Exactly solvable pieces for the spin-1/2 Heisenberg model on a five-coordinated tetragonal net, J = (1, 1, 1/3)

Spins 1/2 sit on an infinite five-coordinated tetragonal net. Its 3D cell has eight sites (A1 to A8), and A5(0,−1,0) is A5 shifted by (0,−1,0) cells. Each cell's 20 bonds form three symmetry classes:
class 1, J₁ = 1: A1–A5, A1–A5(0,−1,0), A2–A7, A2–A7(0,−1,0), A3–A4, A3–A4(−1,0,0), A6–A8, A6–A8(−1,0,0) (making chains)
class 2, J₂ = 1: A1–A3, A1–A6(0,0,1), A2–A3(1,0,1), A2–A6(0,−1,0), A4–A5(0,−1,−1), A4–A7, A5–A8(−1,0,0), A7–A8(0,0,1) (making chains)
class 3, J₃ = 1/3: A1–A2, A3–A6, A4–A8, A5–A7 (making dimers)
H = Σ J Sᵢ·Sⱼ counts each bond once, with ħ = 1. Bound the ground-state energy per site, e.

Decimal bounds are rounded outwards (lower ones down, upper ones up). Gaps and percentages come from the printed numbers.

Let cₖ be the mean of ⟨S·S⟩ over class k. The classes have 1, 1 and 1/2 bonds per site, so e = c₁ + c₂ + (1/6)c₃. An operator inequality on a small piece, averaged over its symmetry copies, constrains c₁, c₂ and c₃ in any state. Minimizing e under such constraints gives a lower bound. A piece's sites are numbered as listed, and a sum of spins shares its letter with its quantum number.

Single bonds allow −3/4 ≤ c₁, c₂, c₃ ≤ 1/4, so e ≥ −13/8, with the optimum c = (−3/4, −3/4, −3/4).

Stars.
(a) On the four-arm star {A1, A3, A5, A5(0,−1,0), A6(0,0,1)}, K = S₂+S₃+S₄+S₅ and T = S₁+K give S₁·K = (1/2)T(T+1) − (1/2)K(K+1) − 3/8, with minimum −3/2 at (K, T) = (2, 3/2) (next −1 at (1, 1/2), then 0 at (0, 1/2)). Its bonds 1–3, 1–4 (class 1) and 1–2, 1–5 (class 2) give 2c₁ + 2c₂ ≥ −3/2, which the last optimum's −3 violates.
(b) On the five-arm star {A1, A2, A3, A5, A5(0,−1,0), A6(0,0,1)}, K = S₂+…+S₆ and T = S₁+K give S₁·K = (1/2)T(T+1) − (1/2)K(K+1) − 3/8, with minimum −7/4 at (K, T) = (5/2, 2) (next −5/4 at (3/2, 1), then −3/4 at (1/2, 0)). Its bonds 1–4, 1–5 (class 1), 1–3, 1–6 (class 2) and 1–2 (class 3) give 2c₁ + 2c₂ + c₃ ≥ −7/4, which the last optimum's −15/4 violates.
By (a) and (b), e = (1/3)(2c₁ + 2c₂) + (1/6)(2c₁ + 2c₂ + c₃) ≥ −1/2 − 7/24 = −19/24, now at c = (−1/4, −1/2, −1/4).

Complete multipartite pieces.
(c) On the square {A1, A7, A2, A5} (opposite corners first), K = S₁+S₂, L = S₃+S₄ and T = K+L give K·L = (1/2)T(T+1) − (1/2)L(L+1) − (1/2)K(K+1), with minimum −2 at (K, L, T) = (1, 1, 0) (next −1 at (1, 1, 1)). Its bonds 1–4, 2–3 (class 1) and 1–3, 2–4 (class 3) give 2c₁ + 2c₃ ≥ −2, which the last optimum's −1 satisfies.
They gain nothing, as c = (−1/4, −1/2, −1/4) still satisfies the one inequality kept for these pieces.

Trial states give upper bounds.
Put A3, A5, A6 and A7 down and A1, A2, A4 and A8 up in every cell. Then 8 of 8, 8 of 8 and 0 of 4 bonds are antiparallel, so c = (−1/4, −1/4, 1/4) and e ≤ −11/24 < −0.4583.
On each antiparallel bond, with i up and j down, now apply exp(−2iθ SˣᵢSʸⱼ), and write s = sin θ, u = cos θ. These gates commute, and a partner of spin S shortens a site's mean spin by u^(2S). Summing 2S over a site's partners gives m = 4. With g = uᵐ⁻¹, a gated bond's ⟨S·S⟩ is multiplied by gᵢgⱼ + s(gᵢ + gⱼ), and any other's by u^(2S) for each partner that its ends don't share:
  c₁ = −(1/4)u⁶ − (1/2)su³
  c₂ = −(1/4)u⁶ − (1/2)su³
  c₃ = (1/4)u⁸
At s = 0.28, c ≈ (−0.31955, −0.31955, 0.18035) and e ≤ −0.6090.

Each row keeps the pieces above it, except in the last column. Gaps run from the exact fractions above to the −0.6090 of the gated state, relative to its magnitude.
pieces added | inequalities kept for these pieces (the strongest for each left side) | e ≥ | gap | e ≥ from these and single bonds
single bonds | 6 | −1.6250 | 167% | −1.6250
stars | 13 | −0.7917 | 30% | −0.7917
complete multipartite pieces | 1 | −0.7917 | 30% | −1.5417
The last column also rests on:
  for complete multipartite pieces, e = (5/6)c₁ + c₂ + (1/12)(2c₁ + 2c₃) ≥ −5/8 − 3/4 − 1/6 = −37/24
Of the inequalities kept in all rows together, eleven aren't printed above, as no bound in the table needs them.

So −0.7917 ≤ e ≤ −0.6090. The gated state leaves slack 0.2218 in (a) and 0.6522 in (b). Multiplied by 1/3 and 1/6, that is 40.5% and 59.5% of the gap of 0.1827. With e ≤ −0.6090, the inequalities above force c₂ ≤ 0.183.

Varying J₂ alone also uses:
  2c₁ ≥ −1, from equal weights on the two-arm star {A1, A5, A5(0,−1,0)}
  2c₂ + c₃ ≥ −5/4, from equal weights on the three-arm star {A1, A2, A3, A6(0,0,1)}
  2c₁ + c₃ ≥ −5/4, from equal weights on the three-arm star {A1, A2, A5, A5(0,−1,0)}
  c₁ + 2c₂ ≥ −5/4, from equal weights on the three-arm star {A1, A3, A5, A6(0,0,1)}
The bound is then a broken line:
J₂ | optimal c | e ≥
0 to 1 | (−1/2, −1/4, −1/4) | −13/24 − (1/4)J₂
1 to 2 | (−1/4, −1/2, −1/4) | −7/24 − (1/2)J₂